Contact forces on a line: energy bounds for AABB and AAABB with masses 3 : 1

Particles on a continuous line, at zero total momentum, have H = Σpᵢ²/2mᵢ − Σgᵢⱼ δ(xᵢ − xⱼ), with ħ = 1, masses m_A = 3 and m_B = 1, and couplings g_AA = 1, g_AB = 3 and g_BB = 1. Like particles are bosons. Bound the bottom E of the spectrum of AABB and AAABB, and test its stability.

Bounds given as decimals are rounded outwards (lower ones down, upper ones up), and decimal values of ε down. Percentages come from the printed numbers.

Pairs. If the kinetic energy is shared out as Σaᵢⱼpᵢⱼ², with pᵢⱼ conjugate to xᵢ − xⱼ, each attractive pair contributes at least −g²/4a. With μ the reduced mass, the naive a = 1/[2μ(N − 1)], for N particles, drops the pairs' overall motion, and Hall and Post's a = (mᵢ + mⱼ)/(2μΣm) does not. Their optimized version also mixes spectators' momenta into each pᵢⱼ (particles are numbered alphabetically). Percentages are gaps to the best upper bound, relative to its size.
For AABB, the attractive pairs AA, AB and BB get a = (1/9, 2/9, 1/3) and E ≥ −9/4 + 4 × (−81/8) − 3/4 = −87/2 (96%), or a = (1/4, 1/3, 1/4) and E ≥ −1 + 4 × (−27/4) − 1 = −29 (30%). With p₁₂ = (p₁ − p₂)/2, p₁₃ = (p₁ − p₃)/2 + (3/22)p₂ + (5/22)p₄ and p₃₄ = (p₃ − p₄)/2, the shares can be a = (0.1200, 0.4033, 0.1466), rounded down, and E ≥ −26.11 (17%).
For AAABB, the attractive pairs AA, AB and BB get a = (1/12, 1/6, 1/4) and E ≥ 3 × (−3) + 6 × (−27/2) − 1 = −91 (114%), or a = (2/11, 8/33, 2/11) and E ≥ 3 × (−11/8) + 6 × (−297/32) − 11/8 = −979/16 (44%). With p₁₂ = (p₁ − p₂)/2, p₁₄ = (p₁ − p₄)/2 + (3/28)(p₂ + p₃) + (5/28)p₅ and p₄₅ = (p₄ − p₅)/2, the shares can be a = (0.090443, 0.32019, 0.11539), rounded down, and E ≥ −52.63 (24%).

Orderings. Cut space into the orderings of the particles, and split each contact's g into shares y and y′ for the two orderings that meet there. In one ordering, give the particles numbers u that step up by y from left to right. Completing the squares |∂ᵢΨ + 2mᵢuᵢΨ|², with Σmu shifted to 0, absorbs those shares and leaves the energy ε = −2[Σmu² − (Σmu)²/Σm], so E ≥ min ε. One choice is y = g/2. Another is Barta's, 2mᵢuᵢ = −∂ᵢ ln ψ for ψ = exp(−Σκᵢⱼ|xᵢ − xⱼ|) with κ = μg, and then ε is ψ's local energy. Mirror images are counted together.
For AABB, κ = 3/2 (AA), 9/4 (AB) and 1/2 (BB).
ordering | ε for y = g/2 | 2mu from ψ | its ε
AABB | −13 | −6, −3, 4, 5 | −28
ABAB | −171/4 | −6, −1/2, 3/2, 5 | −19
ABBA | −37 | −6, −1/2, 1/2, 6 | −49/4
BAAB | −13 | −5, −3/2, 3/2, 5 | −103/4
Halving is limited by ABAB, where u = (0, 3/2, 3, 9/2) and E ≥ −2[99/2 − 15²/8] = −171/4 (92%). Barta's choice is limited by AABB, and gives E ≥ −28 (26%).
For AAABB, κ = 3/2 (AA), 9/4 (AB) and 1/2 (BB).
ordering | ε for y = g/2 | 2mu from ψ | its ε
AAABB | −218/11 | −15/2, −9/2, −3/2, 25/4, 29/4 | −943/16
AABAB | −741/11 | −15/2, −9/2, 7/4, 3, 29/4 | −673/16
AABBA | −650/11 | −15/2, −9/2, 7/4, 11/4, 15/2 | −439/16
ABAAB | −650/11 | −15/2, −11/4, 0, 3, 29/4 | −655/16
ABABA | −117 | −15/2, −11/4, 0, 11/4, 15/2 | −421/16
BAAAB | −19 | −29/4, −3, 0, 3, 29/4 | −889/16
Halving is limited by ABABA, where u = (0, 3/2, 3, 9/2, 6) and E ≥ −2[315/2 − 33²/11] = −117 (175%). Barta's choice is limited by AAABB, and gives E ≥ −943/16 (39%).

Best shares. Maximizing min ε, with y + y′ ≥ g at each contact, is a convex problem, whose solution is rounded here. The last column compares its multipliers with the orderings' probabilities in the best one-term trial state, each rounded so that they add up to 1. For AABB:
ordering | y | ε | probability
AABB | 0.5, 2.17, 0.5 | −22.39 | 0.323 / 0.289
ABAB | 0.92, 0.83, 1.89 | −22.51 | 0.325 / 0.347
ABBA | 1.11, 0.5, 1.11 | −22.45 | 0.096 / 0.126
BAAB | 2.08, 0.5, 2.08 | −22.47 | 0.256 / 0.238
So E ≥ −22.51, and with six decimals in y, E ≥ −22.46 (1.0%, 0.06 s).
For AAABB:
ordering | y | ε | probability
AAABB | 0.5, 0.5, 2.74, 0.5 | −43.12 | 0.214 / 0.180
AABAB | 0.5, 1.51, 0.26, 2.4 | −43.27 | 0.203 / 0.197
AABBA | 0.5, 1.71, 0.5, 0.6 | −43.09 | 0.122 / 0.151
ABAAB | 0.33, 1.49, 0.5, 2.54 | −43.25 | 0.223 / 0.232
ABABA | 0.46, 1.29, 1.29, 0.46 | −43.41 | 0.069 / 0.089
BAAAB | 2.67, 0.5, 0.5, 2.67 | −43.20 | 0.169 / 0.151
So E ≥ −43.41, and with six decimals in y, E ≥ −43.21 (1.7%, 0.03 s).

Upper bounds. The state exp(−Σ c × gap between neighbours) is continuous if each rate c depends only on the two groups that the gap separates, and an ordering then has weight Π1/c, as does its mirror image.
For AABB, ψ has c = 6 (A|ABB), 5 (B|AAB), 9 (AA|BB) and 13/2 (AB|AB), and the weighted mean of its ε gives E ≤ −21.82. Rates (6.6, 4.8, 8.5, 7.1) give −22.12, and a sum of six such terms gives −22.23 (2.8 s).
For AAABB, ψ has c = 15/2 (A|AABB), 29/4 (B|AAAB), 12 (AA|ABB), 41/4 (AB|AAB) and 27/2 (BB|AAA), and the weighted mean of its ε gives E ≤ −41.39. Rates (8.6, 6.6, 13, 11, 12) give −42.32, and a sum of six such terms gives −42.50 (2.5 s).

Result. The same method bounds the fragments, whose energies are the break-up thresholds. For AABB, −22.46 ≤ E ≤ −22.23. The thresholds obey E(AAB) ≥ −10.09, E(ABB) ≥ −8.20, E(AB) + E(AB) ≥ −6.75 and E(BB) + E(AA) ≥ −1.00, so AABB is stable by at least 12. For AAABB, −43.21 ≤ E ≤ −42.50. The thresholds obey E(AABB) ≥ −22.46, E(AAAB) ≥ −20.66, E(AAB) + E(AB) ≥ −13.46 and E(ABB) + E(AA) ≥ −8.95, and the rest are no lower than the last, so AAABB is stable by at least 20.